Cutting a 12-site piece of the triangular lattice into fragments: lower bounds in the attractive Hubbard model

The sites, with one orbital each, lie on a triangular grid:

   1
 2   3   4   5
   6       7   8   9
            10  11  12

The 19 nearest-neighbour bonds are 1–2–3–4–5, 7–8–9, 10–11–12, 1–3, 2–6, 3–6, 4–7, 5–7, 5–8, 7–10, 8–10, 8–11, 9–11 and 9–12. The Hamiltonian is H = −t Σ hᵢⱼ + U Σ nᵢ↑nᵢ↓, where hᵢⱼ = Σσ (c†ᵢσ cⱼσ + h.c.) hops along a bond. Here t = 1 and U = −2, so energies are in units of t.

We bound E₀, the lowest energy of this finite lattice model with 14 electrons, using interacting pieces of at most six sites.

Bounds are rounded outwards (lower ones down, upper ones up). Gaps and percentages come from the printed numbers.

From above, the best determinant found gives −24.720 and a Lanczos vector of spin 0 over 627,264 determinants gives E₀ ≤ −25.255, with a hopping energy of −15.0. For a lower bound, put xᵢ = nᵢ − 1 and qᵢ = xᵢ²/2. Since Σxᵢ = 2, the on-site terms equal −2Σqᵢ − 2, and any multiple μ(Σxᵢ − 2) can be subtracted. If H is cut into pieces, E₀ is at least the sum of their lowest eigenvalues, each taken over all electron numbers N and spins S (Anderson's bound).

Start with the bonds. Each term is shared equally among those of the 19 pieces that contain it. Here μ = 1.8, which leaves a constant of 1.6. Like pieces share a row.

piece | how many | N, S | energy ≥
−h₁₂ − q₁ − (2/3)q₂ − 0.9x₁ − 0.6x₂ | 3 | 2, 0 | −2.493
−h₁₃ − q₁ − 0.5q₃ − 0.9x₁ − 0.45x₃ | 3 | 2, 0 | −2.480
−h₂₃ − (2/3)q₂ − 0.5q₃ − 0.6x₂ − 0.45x₃ | 7 | 2, 0 | −2.321
−h₄₅ − (2/3)(q₄ + q₅) − 0.6(x₄ + x₅) | 1 | 2, 0 | −2.361
−h₅₈ − (2/3)q₅ − 0.4q₈ − 0.6x₅ − 0.36x₈ | 3 | 2, 0 | −2.303
−h₇₈ − 0.5q₇ − 0.4q₈ − 0.45x₇ − 0.36x₈ | 2 | 2, 0 | −2.241

So E₀ ≥ 1.6 − 3×2.493 − 3×2.480 − 7×2.321 − 2.361 − 3×2.303 − 2×2.241 = −43.318. The pieces' ground states disagree: ⟨q₁₁⟩ is 0.279 in {8, 11} but 0.311 in {11, 12} (the symmetry-averaged trial state has 0.327). Moving a little of a term to the piece where it contributes the higher energy raises the sum.

The next table tunes the shares, then adds a free-electron piece that spans the whole graph (its minimum is −Σ|one-electron levels|), and then lets overlapping pieces trade terms Sᵢ·Sⱼ, xᵢxⱼ and longer hops that cancel in the sum. Each entry has its own tuned μ. A piece that lies inside a larger one is dropped. A linking piece is a bond that those rings miss, with its neighbours if that makes at most six.

pieces | how many | sites in each | equal | tuned | free piece | trades | gap/hopping energy | seconds
bonds | 19 | 2 | −43.01 | −42.22 | −28.77 | −28.77 | 23% | 1.6
stars (a site and its neighbours) | 5 | 4–6 | −27.81 | −26.39 | −26.18 | −25.76 | 3.4% | 6.4
connected triples | 30 | 3 | −36.00 | −28.87 | −27.48 | −27.29 | 14% | 8.4
triangles with linking pieces | 9 | 2–3 | −30.54 | −29.44 | −27.58 | −27.56 | 15% | 1.5
connected sets of four | 44 | 4 | −33.70 | −26.97 | −26.64 | −26.27 | 6.8% | 45
fused triangles (joined in pairs where they share a bond) with linking pieces | 7 | 2–4 | −28.90 | −27.50 | −26.76 | −26.59 | 8.9% | 1.7

For the stars, the three steps remove 56%, 8% and 16% of the equal shares' gap.

Here is a whole certificate on the stars, with the shares from the column “free piece” rounded. Here μ = 0.75, which leaves a constant of −0.5. A piece's slack is its mean in the trial state less its bound.

piece | copies | N, S | energy ≥ | slack
−0.95(h₁₂ + h₂₆) − 0.85(h₁₃ + h₂₃ + h₃₆) − 0.2h₃₄ − 2(q₁ + q₂ + q₆) − 1.8q₃ + 0.25q₄ − 0.65(x₁ + x₆) − 0.7(x₂ + x₃) − 0.05x₄ | 1 | 6, 0 | −7.087 | 0.056
−0.35h₃₄ − 0.25h₄₅ − 0.3h₄₇ − 0.05h₅₇ − 0.2q₃ − 1.95q₄ − 0.05q₅ + 0.05x₃ − 0.15x₄ − 0.05(x₅ + x₇) | 1 | 6, 0 | −1.781 | 0.160
−0.15(h₄₅ + h₄₇) − 0.2h₅₇ − 0.1(h₅₈ + h₇₈) − 0.05h₇,₁₀ − 0.3q₄ − 0.85q₅ − 0.6q₇ + 0.05q₁₀ − 0.05x₄ − 0.1(x₅ + x₇) | 1 | 5, 1/2 | −1.266 | 0.123
−0.35h₅₇ − 0.45(h₅₈ + h₈,₁₁) − 0.5h₇₈ − 0.7(h₇,₁₀ + h₈,₁₀) − 0.4h₈₉ − 0.2h₉,₁₁ − 0.6h₁₀,₁₁ − 1.1q₅ − 1.4q₇ − 2.05q₈ − 0.6q₉ − 2.1q₁₀ − 0.7q₁₁ − 0.15(x₅ + x₉) − 0.25x₇ − 0.55x₈ − 0.5x₁₀ − 0.2x₁₁ | 1 | 8, 0 | −6.477 | 0.264
−0.25h₈₉ − 0.05h₈,₁₀ − 0.2h₈,₁₁ − 0.55h₉,₁₁ − 0.7(h₉,₁₂ + h₁₁,₁₂) − 0.15h₁₀,₁₁ + 0.05(q₈ + q₁₀) − 1.4q₉ − 1.3q₁₁ − 2q₁₂ − 0.35x₉ − 0.3x₁₁ − 0.5x₁₂ | 1 | 5, 1/2 | −3.979 | 0.125
−0.05(h₁₂ + h₂₆) − 0.15(h₁₃ + h₂₃ + h₃₆) − 0.45(h₃₄ + h₅₈) − 0.6h₄₅ − 0.55h₄₇ − 0.4(h₅₇ + h₇₈) − 0.25(h₇,₁₀ + h₈,₁₀ + h₉,₁₁ + h₁₀,₁₁) − 0.35(h₈₉ + h₈,₁₁) − 0.3(h₉,₁₂ + h₁₁,₁₂) − 0.1(x₁ + x₃ + x₆) − 0.05x₂ − 0.5x₄ − 0.45x₅ − 0.35x₇ − 0.2x₈ − 0.25(x₉ + x₁₀ + x₁₁ + x₁₂) | 1 | free | −5.152 | 0.258

So E₀ ≥ −0.5 − 7.087 − 1.781 − 1.266 − 6.477 − 3.979 − 5.152 = −26.242. The slacks add up to 0.986, which is this certificate's gap up to rounding, and 27% of that lies in the piece on {5, 7, 8, 9, 10, 11}. The best entry in the table of all the cuts gives −25.76 ≤ E₀ ≤ −25.255.